Two-sided Dirac bounds for a muon bound to a uniformly charged W nucleus

In the continuum in three dimensions (ħ = c = 1, unit mass), the radial Dirac equations are G′ + κG/r = (1 + E − V)F and F′ − κF/r = (1 − E + V)G, with V = −0.54(3 − r²/13.69)/7.4 for r < 3.7 and −0.54/r beyond. This models a fixed nucleus with Z = 74, with rounded parameters and no other forces, and mc² is taken as 105.7 MeV. Bound the lowest level above −1 for κ = −3 (3d5/2), κ = 2 (3d3/2) and κ = −4 (4f7/2). Errors are relative to the binding energy 1 − E.

Bounds are rounded outwards (lower ones down, upper ones up). Errors come from the printed numbers.

Eliminating F shows that Q = ∫[(G′ + κG/r)²/(1 + E − V) + (1 − E + V)G²] dr vanishes on an eigenfunction. Its denominator is positive for E > −1, as V ≤ 0. Completing the square with any guess y(r) for −F/G gives Q ≥ ∫(1 + y²)(L − E)G² dr, where L = V + (1 − y² + y′ − 2κy/r)/(1 + y²). So E ≥ inf L. Since Q falls as E rises, any G with Q < 0 at a trial energy under 1 puts a level below it (Talman's minimax). Averages are taken in G². From a simple start, and with coefficients from convex optimization, each step adds the term that does best and can be rounded and proved in interval arithmetic, with near ties going to the shorter formula. A few of the others, picked by rank, are compared with it, using unrounded and uncertified optima. The tables give L at a few radii, the lower bound's error, and the time to round and prove it. Errors are measured from the middle of a validated node count's interval.

Take κ = −3 (3d5/2). As V ≥ −0.54/r, E ≥ √(1 − (0.54/3)²) ≥ 0.9836666 (0.035%).
1. With y = 0.090741, y′ + 6y/r = 0.544446/r and L ≥ 0.9836665, tightest at r ≈ 3.7.
A node count gives 0.983672251 < E < 0.983672252.
step | L(6) | L(12) | L(18) | L(27) | L(40) | error | time
1 | 0.9836666 | 0.9836666 | 0.9836666 | 0.9836666 | 0.9836666 | 0.035% | 10 ms
G = r³ e^(−0.18r) has ⟨V⟩ ≈ −0.032395033 and ⟨0.18²/(1.9836767 − V)⟩ ≈ 0.016071668, whose sum is below −0.0163233, so E ≤ 0.9836767 (0.027%). G = r^2.97 e^(−0.181r) has ⟨V⟩ ≈ −0.0329032794 and ⟨(0.03/r + 0.181)²/(1.9836726 − V)⟩ ≈ 0.0165758416, whose sum is below −0.0163274, so E ≤ 0.9836726 (0.0021%). The Schrödinger equation gives about 0.983805, rest mass included, which these bounds exclude even without the node count.

Take κ = 2 (3d3/2).
1. With y = −2.27/r + 0.08, y′ − 4y/r = 11.35/r² − 0.32/r and L ≥ 0.98283, tightest at r ≈ 15.
2. Adding r/(25 + r²) removes 96% of the error. That gain would be 98% as large with r/(1 + r). With y = −2.243/r + 0.0905 − 0.2165r/(25 + r²), y′ − 4y/r = 11.215/r² − 0.362/r + 1.0825(15 + r²)/(25 + r²)² and L ≥ 0.983383, tightest at r ≈ 3.6 and 21.
A node count gives 0.983405365 < E < 0.983405366.
step | L(6) | L(11) | L(18) | L(26) | L(40) | error | time
1 | 0.98708 | 0.98317 | 0.98297 | 0.98361 | 0.98451 | 3.5% | 50 ms
2 | 0.983604 | 0.983391 | 0.983388 | 0.983391 | 0.983431 | 0.13% | 0.3 s
G = r³ e^(−0.19r) has ⟨V⟩ ≈ −0.034193085 and ⟨(5/r − 0.19)²/(1.9834134 − V)⟩ ≈ 0.017606426, whose sum is below −0.0165866, so E ≤ 0.9834134 (0.048%). G = r^2.92 e^(−0.182r) has ⟨V⟩ ≈ −0.0336501666 and ⟨(4.92/r − 0.182)²/(1.9834062 − V)⟩ ≈ 0.0170563015, whose sum is below −0.0165938, so E ≤ 0.9834062 (0.0050%).

Take κ = −4 (4f7/2). As V ≥ −0.54/r, E ≥ √(1 − (0.54/4)²) ≥ 0.9908455984 (0.000085%).
1. With y = 0.0678104 − 0.00000002r/(1 + r), y′ + 8y/r = 0.5424832/r − 0.00000002(9 + 8r)/(1 + r)² and L ≥ 0.9908455982, tightest at r ≈ 14.
A node count gives 0.9908456061 < E < 0.9908456062.
step | L(10) | L(22) | L(32) | L(44) | L(60) | error | time
1 | 0.9908455983 | 0.9908455984 | 0.9908455985 | 0.9908455986 | 0.9908455987 | 0.000087% | 0.1 s
G = r⁴ e^(−0.14r) has ⟨V⟩ ≈ −0.018899991 and ⟨0.14²/(1.9908526 − V)⟩ ≈ 0.009752567, whose sum is below −0.0091474, so E ≤ 0.9908526 (0.076%). G = r^3.96 e^(−0.135r) has ⟨V⟩ ≈ −0.01840908287 and ⟨(0.04/r + 0.135)²/(1.99084562 − V)⟩ ≈ 0.00925469686, whose sum is below −0.00915438, so E ≤ 0.99084562 (0.00015%).

Without the node counts, the best bounds above put E(2) − E(−3) between −0.0307 and −0.0275 MeV, which fixes the sign of this spin–orbit splitting, and E(−4) − E(2) between 0.7863 and 0.7888 MeV.